Two-orbital bosons with pair exchange on the chain at filling 1

Each site of the infinite chain holds any number of bosons a and b, with n = n_a + n_b. A site has 2 neighbours.
H = −Σ_⟨ij⟩ K_ij + Σ u_i, with K_ij = a_i†a_j + b_i†b_j + h.c. and u = 8.8n(n − 1) − 0.8(a†² + b†²)(a² + b²).
Bound e, the lowest energy per site at mean density ⟨n⟩ = 1.

Bounds and percentage ranges are rounded outwards (lower ends down, upper ends up). Gaps and other percentages come from the printed numbers.

Anderson's bound writes H as a sum of overlapping cluster Hamiltonians h, each at least its lowest level. A chemical potential handles the density: replacing u by v = u − n shifts e by −1. Each h conserves N = Σ n, so small N can be diagonalized (levels at or near the minimum are rounded down, to certified floors). For the tail of large N, h is bounded by a sum of one-site floors, since ±K_ij ≤ n_i + n_j, and (a†² + b†²)(a² + b²) ≤ n² gives u ≥ −8.8n + 8n².
A bond has h = −K₁₂ + ½(v₁ + v₂). On |b, b⟩, |a, b⟩, |a, a⟩, |b², 0⟩, |ab, 0⟩, |a², 0⟩ (symmetrized) it is [−1, 0, 0, −2, 0, 0; 0, −1, 0, 0, −2, 0; 0, 0, −1, 0, 0, −2; −2, 0, 0, 7, 0, −0.8; 0, −2, 0, 0, 7.8, 0; 0, 0, −2, −0.8, 0, 7]. For N = 0…2 the lowest levels are 0, −1.5, −1.51826. For whole n the floor is 4n² − 5.9n ≥ 5n − 6.9 on each end, so h ≥ 5N − 13.8, which is at least 1.2 from N = 3 on. So e ≥ 1 − 1.51826 ≥ −0.5183.

For the star of bonds around a site, let h be 0.83u − 5.72n at the centre, plus the mean of 0.17u − 0.7n − K over its 2 neighbours. For N = 0…5 the lowest levels are 0, −5.8115, −6.3757, −6.72673, −6.0903, −5.1235. For whole n the floor is 6.64n² − 14.024n ≥ 1.8n − 9.184 on the centre and 0.68n² − 1.598n ≥ 1.8n − 4.076 on each of 2 tips, so h ≥ 1.8N − 17.336, which is at least −6.536 from N = 6 on. The stars add up to H with u replaced by u − 6.42n, so e ≥ 6.42 − 6.72673 ≥ −0.3068.

Trial states bound e from above. The best Gutzwiller product of one-site states that was found has n = 1. On-site energy 0 and hopping 0 give e ≤ 0.0000. Products of clusters of 2 sites, holding 1/2 of the bonds, give −0.1363. A pair gas starts from n = 1 everywhere, each site in its lowest state, with energy 0. Exciting a bond to the normalized first-order correction to its two sites costs Δ = 15.683, with matrix element τ = 1.9901. Let ψ be the square root of a distribution that excites disjoint bonds with weight y² each, y = 0.12. As ψ ≥ 0 and no off-diagonal element of H is positive, other hops can be dropped, and a bond that is excited with probability w adds at most w(Δ − 2τ/y). The monomer–dimer recursion gives w ≥ 0.013806. With 1 bond per site that adds at most −0.24140, so e ≤ −0.2414. Matrix-product states of bond dimension 2, 4, 8 and 12 give −0.1298, −0.2529, −0.2550 and −0.2550.

In the table, a cluster's bonds first have equal weights within a class, each with its share of its ends. Then each u, n and bond gets its own weight. The chemical potential is optimized for every entry. Sectors up to the listed N are certified one by one, on symmetric states, which hold the lowest level by Perron–Frobenius. An asterisk means that the tail's floor is reached, so a higher N could do better. Gaps from the reweighted bounds to −0.2550 are relative to T = 0.507, the size of the hopping energy in the matrix-product state.
clusters | sites | N ≤ | states in the largest sector | e ≥ (equal) | e ≥ (reweighted) | gap | seconds
bonds | 2 | 18 | 670 | −0.5183 | −0.5183 | 52% | 0.3
stars | 3 | 6 | 246 | −0.3466 | −0.3068 | 10% | 0.2
4 consecutive sites | 4 | 12 | 25236 | −0.3185 | −0.2722 | 3.4% | 12
5 consecutive sites | 5 | 11 | 84232 | −0.3005 | −0.2632* | 1.6% | 54

For the 5 consecutive sites, leaving the weights of n, of u or of the bonds unoptimized gives −0.2822, −0.2944 or −0.2766. With all weights free, also making equivalent sites agree on every P(n) up to n = 4 gives −0.2614. Thus −0.2614 ≤ e ≤ −0.2550, and the Gutzwiller bound is too high by 50% to 52% of T.

With the hopping scaled by s, using reweighted stars:
s | e ≥ | Gutzwiller e ≤
1/4 | −0.0173 | 0.0000
1/2 | −0.0720 | 0.0000
3/4 | −0.1678 | 0.0000
5/4 | −0.4890 | 0.0000
3/2 | −0.7123 | −0.0246
2 | −1.2673 | −0.3506
As e is concave in s, the true hopping energy at s = 1 is at least (−0.7123 + 0.255)/0.5 = −0.9146 and at most (−0.255 + 0.072)/0.5 = −0.366.